Stark shift of pyridine-3-thiol at 5 kV/cm

Treat pyridine-3-thiol (SMILES Sc1cccnc1), with the dihedral C(also bonded to H and N)–C–S–H near 0°, as a rigid rotor with principal axes a, b and c, ignoring nuclear spin and any torsion or inversion (whose tunnelling can average away a component of a real dipole). Its calculated dipole (B3LYP/def2-SVPD) is 0.46 D along the a axis and 1.2 D along the b axis. With no angular momentum about the field, a state is a function of the field's direction n = (x, y, z) in the frame (a, b, c). In GHz, with its rounded rotational constants, a coupling of 0.5034 per D·kV/cm and L = −i n×∇ on the unit sphere,

H = 5.75 L_x² + 1.59 L_y² + 1.24 L_z² − 1.16x − 3.02y.

Bound its lowest eigenvalue E, and how well 5 kV/cm orients the dipole. All claims are about this model, not about experiment.

Bounds, including derived ones and any figure marked "at least", are rounded outwards (lower ones down, upper ones up), and the field term's minimum is rounded down. Gaps and percentages come from the printed bounds.

The field term alone gives E ≥ −3.23512. To use the kinetic energy, take Barta's bound E ≥ min Hψ/ψ with ψ = exp(k·n). The linear part of this local energy is (2.83k_x − 1.16)x + (6.99k_y − 3.02)y, when k_z = 0, and the rest is −5.75(n×k)_x² − 1.59(n×k)_y² − 1.24(n×k)_z². Cancelling the linear part, with k ≈ (0.41, 0.432, 0), proves E ≥ −1.341. The better choice k = (0.27, 0.34, 0) has

Hψ/ψ ≈ −0.3959x − 0.6434y − 0.1433x² + 0.2277xy − 0.0904y² − 0.7806z².

Add 0.781(x² + y² + z² − 1), which is zero, and complete the squares:

0.6377(x + 0.1785y − 0.3104)² + 0.6703(y − 0.4272)² + 0.000389z² − 0.9648.

Done in exact fractions, this gives E ≥ −0.965.

From above, k = (0.36, 0.41, 0) has |⟨n⟩| = coth 2|k| − 1/(2|k|) = 0.337796, with |k| = 0.545619, and energy (0.337796/0.545619)(1.415·0.36² + 3.495·0.41² − 1.16·0.36 − 3.02·0.41). Hence E ≤ −0.5478.

For a convergent ladder, keep the spherical harmonics up to J, and within the rest replace the field term by its minimum, about −3.23512. That lowers H and leaves only shell J + 1 coupled; higher shells lie above 1.24(J + 2)(J + 3) − 3.23512. At J = 0 the coupled levels solve E = −1.16²/[3(−0.405 − E)] − 3.02²/[3(3.755 − E)], the rest of shell 1 lies at 4.105, and the bound is the least of all these.

J | lower | Ritz (upper) | gap/|E| | time
0 | −1.2 | 0 | 217% | 4 ms
1 | −0.557 | −0.537 | 3.6% | 5 ms
2 | −0.55233 | −0.55219 | 0.025% | 6 ms
3 | −0.55230662 | −0.55230623 | 7.1×10⁻⁵% | 7 ms
4 | −0.55230659 | −0.55230658 | 1.8×10⁻⁶% | 7 ms

So the exponentials miss E by 75% from below and 0.82% from above, and the ladder passes them at J = 1 and J = 2. Second-order perturbation theory, −(1.16²/2.83 + 3.02²/6.99)/3 = −0.5934, is too low by at least 0.041. Harmonic libration about the field, with quanta 2.833 and 5.809, gives half their sum less 3.23512, or 1.0859, too high by at least 1.6. Taken alone, the dipole along a gives [−0.15252, −0.15251] and the dipole along b gives [−0.41852, −0.41851]; their sum is too low by at least 0.018.

E is concave in the field, and its slope against the relative field is −√(1.16² + 3.02²)⟨cos⟩, for the angle between dipole and field. At 4.95 and 5.05 kV/cm it is at least −0.541998 and −0.562696, against at most −0.552306 midway. So (−0.541998 + 0.552306)/0.01 ≤ √(1.16² + 3.02²)⟨cos⟩ ≤ (−0.552306 + 0.562696)/0.01, and for pyridine-3-thiol ⟨cos⟩ lies in [0.3186, 0.3212]. The last Ritz state has ⟨n⟩ = (0.224, 0.257, 0), uncertified, for a dipole along (0.359, 0.934, 0). The next eigenvalue of this H, 2.83 above E without a field, lies in [2.701959, 2.701960] by the last row's matrices, which is 3.25426 to 3.25427 above it.

Gaps and ratios use the printed bounds unless stated. Intermediate decimals and uncertified values are each rounded from full precision, but the libration estimate uses the printed ones. The comparisons with E use the table's best bounds, which are tighter than the worked exponentials'.